A two-dimensional exciton near a dielectric interface in a magnetic field

At the distance d = 1 begins a medium with 1/9 times the permittivity, so v = 1/r + 0.8/√(r² + 4). In excitonic units the relative motion in the continuum plane has H = −½∇² + V, with V = −v + 0.005r² for equal masses and zero pseudomomentum in a field B = 0.2. Enclose E, the third level with angular momentum m = 0.

Bounds are rounded outwards (lower ones down, upper ones up), and coefficients so as to lower each tangent and raise the parabola. Gaps and percentages come from the printed numbers.

Near 0, v ≈ 1/r + 0.4, and far out v ≈ 1.8/r − 1.6/r³. Since V ≥ −1.8/r, the Coulomb level with two nodes, n = 5/2, gives E ≥ −1.8²/(2·2.5²) = −162/625. V is convex in 1/r, so it lies above its tangent at r = 3.3, 0.1076 − 1.86/r. Hence E ≥ 0.1076 − 1.86²/(2·2.5²) ≥ −0.1692. V is concave in r², so it lies below the parabola −0.4334 + 0.008896r² that touches at r = 6. Its frequency is ω = √0.017792, so E ≤ −0.4334 + 5ω ≤ 0.2336.

Some values, each from the unrounded v:
r | r·v | V | tangent | parabola
0.1 | 1.04 | −10.4 | −18.5 | −0.433
0.5 | 1.19 | −2.39 | −3.61 | −0.431
1 | 1.36 | −1.35 | −1.75 | −0.425
2 | 1.57 | −0.763 | −0.822 | −0.398
4 | 1.72 | −0.349 | −0.357 | −0.291
5 | 1.74 | −0.224 | −0.264 | −0.211
7 | 1.77 | −0.00775 | −0.158 | 0.00250
10 | 1.78 | 0.322 | −0.0784 | 0.456
20 | 1.80 | 1.91 | 0.0146 | 3.13

Temple's E ≥ ⟨H⟩ − variance/(ρ − ⟨H⟩) needs a floor ρ under all but three levels of m = 0. The tangent at r = 4.7, with n = 7/2, gives 0.3073 − 2.662²/(2·3.5²) ≥ 0.018. Counting nodes in a staircase below V gives ρ = 0.237.

Lehmann's and Ritz's bounds from (1 + (α − 2)r)exp(−αr), with a geometric sequence of α chosen afresh in each row. The moments (uncertified) are Ritz's, and the variance is that of the mixture with the highest Temple bound. Gaps are relative to the last ⟨v⟩.
functions | first α | ratio | ⟨r⟩ | ⟨v⟩ | variance | lower | upper | gap/⟨v⟩ | seconds, given the α
3 | 0.75 | 1.2 | 5.12 | 0.568 | 0.010 | −0.050 | −0.007 | 0.080 | 0.03
4 | 0.9 | 1.2 | 4.82 | 0.544 | 0.0040 | −0.031 | −0.016 | 0.028 | 0.1
5 | 0.9 | 1.2 | 4.97 | 0.531 | 0.0010 | −0.0220 | −0.0179 | 0.0077 | 0.04
7 | 0.7 | 1.2 | 4.88 | 0.536 | 6.2e-4 | −0.02051 | −0.01988 | 0.0012 | 0.05
10 | 0.4 | 1.2 | 4.87 | 0.535 | 2.2e-5 | −0.020215 | −0.020143 | 1.3e-4 | 0.07
14 | 0.7 | 1.2 | 4.87 | 0.535 | 1.5e-6 | −0.0201556 | −0.0201503 | 9.9e-6 | 0.2
19 | 0.3 | 1.2 | 4.87 | 0.535 | 6.3e-8 | −0.02015112 | −0.02015089 | 4.3e-7 | 0.2

So −0.02015112 ≤ E ≤ −0.02015089. Half of the variance comes from r < 1.5 with three functions, and from r < 12 with 19. Relative to ⟨v⟩, the earlier lower bounds fall short of the best upper one by 45% (Coulomb) and 28% (tangent).

Varying B:
B | tangent | parabola | lower | upper
0.07 | −0.2245 | 0.0061 | −0.16569 | −0.16567
0.14 | −0.1995 | 0.1224 | −0.09647 | −0.09645
0.2 | −0.1692 | 0.2336 | −0.02016 | −0.02015
0.28 | −0.1209 | 0.3909 | 0.09630 | 0.09632
0.56 | 0.093 | 0.979 | 0.57390 | 0.57403